Delsarte–Yudin and Cohn–Woo three-point bounds for 25 axes on ℝP³ with the Gaussian core exp(−8r²)

N = 25 undirected axes in ℝ⁴ act as classical particles. Two at an angle θ have the distance r = sin θ. (As unit quaternions they are orientations of a rigid body, and θ is half the rotation angle.) The energy E sums exp(−8r²) over all 300 pairs, and E₀ is its minimum.

Bounds are rounded outwards (lower ones down, upper ones up). The percentages that pairs and triples leave or close come from the printed bounds.

With t = cos²θ, a pair has f(t) = exp(8t − 8). The zonal polynomials of ℝP³ are P₁ = (4t − 1)/3, P₂ = (16t² − 12t + 1)/5, P₃ = (64t³ − 80t² + 24t − 1)/7, P₄ = (256t⁴ − 448t³ + 240t² − 40t + 1)/9, … By the addition theorem, each structure factor S_k = 1 + (2/25) Σ_pairs P_k(t) is a sum of squares. For h = Σ c_k P_k,
E = 312.5 c₀ − 12.5 h(1) + Σ_pairs (f − h) + 12.5 Σ_(k≥1) c_k S_k,
so E₀ ≥ 312.5 c₀ − 12.5 h(1) if h ≤ f and c₁, c₂, … ≥ 0.

Where should h touch f? The uniform moments are ⟨t^j⟩ = 1/4, 1/8, 5/64, 7/128, … If S₁ to S_m vanished, a particle's 24 partners would have Σ t^j = 25⟨t^j⟩ − 1 = 21/4, 17/8, 61/64, 47/128, … up to j = m. Rule m, the Gauss or Radau quadrature for these sums, puts w partners at each root t of a polynomial. As f's derivatives are nonnegative, its Hermite interpolant there is an h ≤ f. Each has c_k ≥ 0, and proves E₀ ≥ 12.5 Σ w f. The last column is the rule's own 1 + Σ w P_(m+1)(t), which no real configuration can make negative. All entries are calculated from the unrounded t and w.
m | polynomial | t (w) | f(t) | lower bound | S_(m+1)
1 | 32t − 7 | 7/32 (24) | 0.001930 | 0.57 | −3.1
2 | t(42t − 17) | 0 (11.03), 0.405 (12.97) | 0.0003355, 0.008549 | 1.432 | −0.85
3 | 48t² − 24t + 1 | 0.046 (13.84), 0.454 (10.16) | 0.0004842, 0.01269 | 1.6957 | 1.9
At m = 4, the rule has a root outside (0, 1). Rule 3 has S₅ = 2.3, S₆ = −1.1, S₇ = 1.9, S₈ = 1.1, S₉ = 1.4. Imposing S_k ≥ 0 up to k = 16 gives 1.7197.

For an explicit h of degree 3, round the nodes to 0.05, 0.05, 0.45, 0.45 (doubled where h is tangent). Calculated unrounded and shown to 6 decimals, f's divided differences are
order 0: 0.0005, 0.0005, 0.012277, 0.012277
order 1: 0.004004, 0.029442, 0.098219
order 2: 0.063597, 0.171941
order 3: 0.270862
h = 0.0005 + 0.004004(t − 0.05) + 0.063597(t − 0.05)² + 0.270862(t − 0.05)²(t − 0.45)
= 0.000155 + 0.01051t − 0.085377t² + 0.270862t³
= 0.013271 + 0.074127 P₁ + 0.079125 P₂ + 0.029626 P₃.
Here f − h = (t − 0.05)²(t − 0.45)² f⁽⁴⁾(ξ)/24 ≥ 0, h(1) = 0.196149 and E₀ ≥ 1.695.

Could real particles follow rule 3? Call its shells A, B. The polynomials ℓ_a = Σ ℓ_ak P_k that are 1 on shell a and 0 on the others are 0.5 − 1.8371 P₁, 0.5 + 1.8371 P₁. Sums of their products would be uniform averages, so a pair in shell c, at t, would carry 25 Σ ℓ_ak ℓ_bk P_k(t)/n_k − ℓ_a(1)δ_bc − ℓ_b(1)δ_ac triangles with the other sides a and b, where n_k = 1, 9 counts harmonics. The table uses the unrounded t and ℓ.
ab on c | Gram determinant (best signs) | count
AA on A | 0.882 | 6.373
AB on A | 0.516 | 6.464
BB on A | 0.24 | 3.698
AA on B | 0.516 | 8.802
AB on B | 0.24 | 5.036
BB on B | 0.25 | 4.127
The counts aren't all integers.

For three distinct particles x, y, z let u = x·y, v = x·z, p = y·z − uv and q = (1 − u²)(1 − v²). The zonal polynomials of the azimuths about x become Q₀ = 1, Q₁ = p, Q₂ = (3p² − q)/2, Q₃ = (5p³ − 3pq)/2, Q₄ = (35p⁴ − 30p²q + 3q²)/8, Q₅ = (63p⁵ − 70p³q + 15pq²)/8, … Averaged over triples, for i, j of the parity of k, M_k[i, j] = 23⟨u^i v^j Q_k⟩ + ⟨u^(i+j) (1 − u²)^k⟩ is positive semidefinite, by the same addition theorem, and the Gram determinant requires q ≥ p². A semidefinite program adds this up to total degree D, and interval arithmetic verifies its bound.
D | moments | nearest shells t (w) with w > 0.06, uncertified | lower bound | seconds
12 | 33 | 0 (5.6), 0.09 (8.8), 0.46 (9.6) | no gain | 0.7
16 | 63 | 0 (4.9), 0.06 (6.6), 0.15 (3), 0.46 (9.1), 0.53 (0.4) | 1.7330 | 1.1
20 | 107 | 2×10⁻⁵ (6), 0.07 (4.3), 0.14 (4.4), 0.38 (0.7), 0.47 (8.6) | 1.7426 | 4.8
24 | 168 | 0.002 (4.8), 0.03 (3.1), 0.12 (6.1), 0.24 (0.9), 0.47 (9) | 1.7443 | 45

The best of 1000 numerical descents has, numerically, 16 kinds of site, with t from 1×10⁻⁵ to 0.544. Its verified energy gives 1.7443 ≤ E₀ ≤ 1.7885. Pairs alone leave 3.8% of the upper bound. Triples close 0% of that at D = 12, 19.3% at D = 16, 33.3% at D = 20 and 35.8% at D = 24, leaving 2.5%.

At D = 20 the gain over pairs (uncertified) falls to 63% without M₁, 70% without M₂, 63% without M₃, 89% without M₄ and 90% without M₅. It stays above 95% without any one of q ≥ p² and M₀. These tests don't cover the other constraints. At D = 24, S₁ to S₇ are 0, 0.00023, 0.011, 2.1, 1.5, 0.34, 0.39 in the relaxed optimum (where 0 means under 10⁻⁴) and 0.00031, 0.0017, 0.016, 2.2, 1.2, 0.44, 0.82 in the trial. On the trial, the certificate's slack comes from penalized triangles (27%), M₆ (20%), M₃ (17%), M₄ (12%), M₅ (10%), M₂ (6%) and smaller terms (8%).